Classical spins with compass terms on the NbO net, with J₁, K₁ and J₂

The infinite NbO net consists of the integer points (x, y, z) with one or two odd coordinates, with metric R² = x² + y² + z². Each site has a classical unit vector S in three dimensions, and each pair of class 1 has the energy J₁ S·S′ + K₁(n·S)(n·S′) and each pair of class 2 has the energy J₂ S·S′. For the separation (x, y, z) from S to S′, n is the shortest integer vector along it.

class | R² | example | pairs per site
1 | 1 | (1,0,0) to (1,1,0) | 2
2 | 2 | (1,0,0) to (0,1,0) | 4

Bound the ground-state energy per site, E₀, for (J₁, K₁, J₂) = (−5, −1, 1), (6, 1, −3), (−1, −5, −2) and (2, 3, 1).

Decimal bounds are rounded outwards (lower ones down, upper ones up). Gaps come from the printed bounds.

The Luttinger–Tisza method relaxes |S| = 1 on every site to ⟨|S|²⟩ = 1 on average. The energy is then a quadratic form in Fourier modes, so E₀ ≥ min λ(k), where λ is the lowest eigenvalue of Λ = ½ Σ M e^(ik·r), summed over the separations r from one sublattice to another, with M the matrix of a bond S·MS′. Here k·r = ux + vy + wz, and the sublattices are those of (0,0,1), (0,1,0) and (1,0,0). The nonzero upper entries are
Λ(1x,2x) = J₁ cos u + K₁ cos u + 2J₂ cos v cos w
Λ(1x,3x) = Λ(1z,3z) = J₁ cos v + 2J₂ cos u cos w
Λ(1y,2y) = Λ(1z,2z) = J₁ cos u + 2J₂ cos v cos w
Λ(1y,3y) = J₁ cos v + K₁ cos v + 2J₂ cos u cos w
Λ(2x,3x) = Λ(2y,3y) = J₁ cos w + 2J₂ cos u cos v
Λ(2z,3z) = J₁ cos w + K₁ cos w + 2J₂ cos u cos v

Symmetric points of the zone, with some exact eigenvalues, are:
k₁ = (0°, 0°, 0°): −J₁ − K₁ − 2J₂ (×3), and six more
k₂ = (180°, 0°, 0°): J₁ + K₁ − 2J₂ (×3), and six more
k₃ = (90°, 90°, 0°): −J₁ − K₁, −J₁ (×2), 0 (×3), J₁ (×2), J₁ + K₁
k₄ = (90°, 90°, 90°): 0 (×9)

For (−5, −1, 1), the largest singular value of M is 6 in class 1 and 1 in class 2, so term by term E₀ ≥ −2·6 − 4·1 = −16.
In floating point, λ = −6.6904, −8, −6, 0 at the symmetric points. The least found is −8, at k₂. A grid of N steps along each reciprocal period misses at most B(2π/N)²/8, where B sums bounds on Λ's second derivatives in those phases. With B = 45/4, the grids N = 8, 64, 8192 (refined only where needed, in interval arithmetic) each have the least λ = −8, and so prove E₀ ≥ −8.87, −8.014, −8.0001, in 0.6 s.
Coplanar spins with periods (2,0,0), (0,2,0), (0,0,2), pointing along [0,−1,−1] at (1,0,0); [1,0,1] at (0,1,0); [−1,1,0] at (0,0,1); [1,−1,0] at (1,1,0); [−1,0,−1] at (1,0,1); [0,1,1] at (0,1,1), have energies per site, coupling by coupling, of (−5, −1, −2) and E = −8. So −8.0001 ≤ E₀ ≤ −8. Relative to the size of the upper bound, the gaps were 100% (terms) and 0.0013% (Luttinger–Tisza, all from the grid and rounding).

For (6, 1, −3), the largest singular value of M is 7 in class 1 and 3 in class 2, so term by term E₀ ≥ −2·7 − 4·3 = −26.
Here λ = −1, −24.6728, −7, 0 at the symmetric points. The least found is −24.6728, at k₂. With B = 75/4, the grids N = 8, 64, 8192 each have the least λ = −24.67278, and so prove E₀ ≥ −26.2, −24.696, −24.6728, in 0.2 s.
Noncoplanar spins, optimized in the 6-site cell with periods (2,0,0), (0,2,0), (0,0,2) (directions not listed), have energies (−11.9969, −0.6789, −11.9969) and E ≤ −24.6727. So −24.6728 ≤ E₀ ≤ −24.6727. The gaps were 5.4% (terms) and 0.00041% (Luttinger–Tisza, all from the grid and rounding).

For (−1, −5, −2), the largest singular value of M is 6 in class 1 and 2 in class 2, so term by term E₀ ≥ −2·6 − 4·2 = −20.
Here λ = −13.6603, −3.3589, −6, 0 at the symmetric points. The least found is −13.6603, at k₁. With B = 27/2, the grids N = 8, 64, 8192 each have the least λ = −13.66025, and so prove E₀ ≥ −14.8, −13.677, −13.6603, in 0.7 s.
Noncoplanar spins with periods (1,1,1), (1,−1,1), (−1,1,1), pointing along [919,1256,−1256] at (1,0,0); [1256,919,−1256] at (0,1,0); [1256,1256,−919] at (0,0,1), have energies (−1.9432, −3.9442, −7.7728) and E ≤ −13.6602. So −13.6603 ≤ E₀ ≤ −13.6602. The gaps were 46% (terms) and 0.00073% (Luttinger–Tisza, all from the grid and rounding).

For (2, 3, 1), the largest singular value of M is 5 in class 1 and 1 in class 2, so term by term E₀ ≥ −2·5 − 4·1 = −14.
Here λ = −7, −3, −5, 0 at the symmetric points. The least found is −7, at k₁. With B = 33/4, the grids N = 8, 64, 8192 each have the least λ = −7, and so prove E₀ ≥ −7.64, −7.0100, −7.0001, in 0.8 s.
Coplanar spins with periods (1,1,1), (1,−1,1), (−1,1,1), pointing along [0,−1,−1] at (1,0,0); [1,0,1] at (0,1,0); [−1,1,0] at (0,0,1), have energies (−2, −3, −2) and E = −7. So −7.0001 ≤ E₀ ≤ −7. The gaps were 100% (terms) and 0.0014% (Luttinger–Tisza, all from the grid and rounding).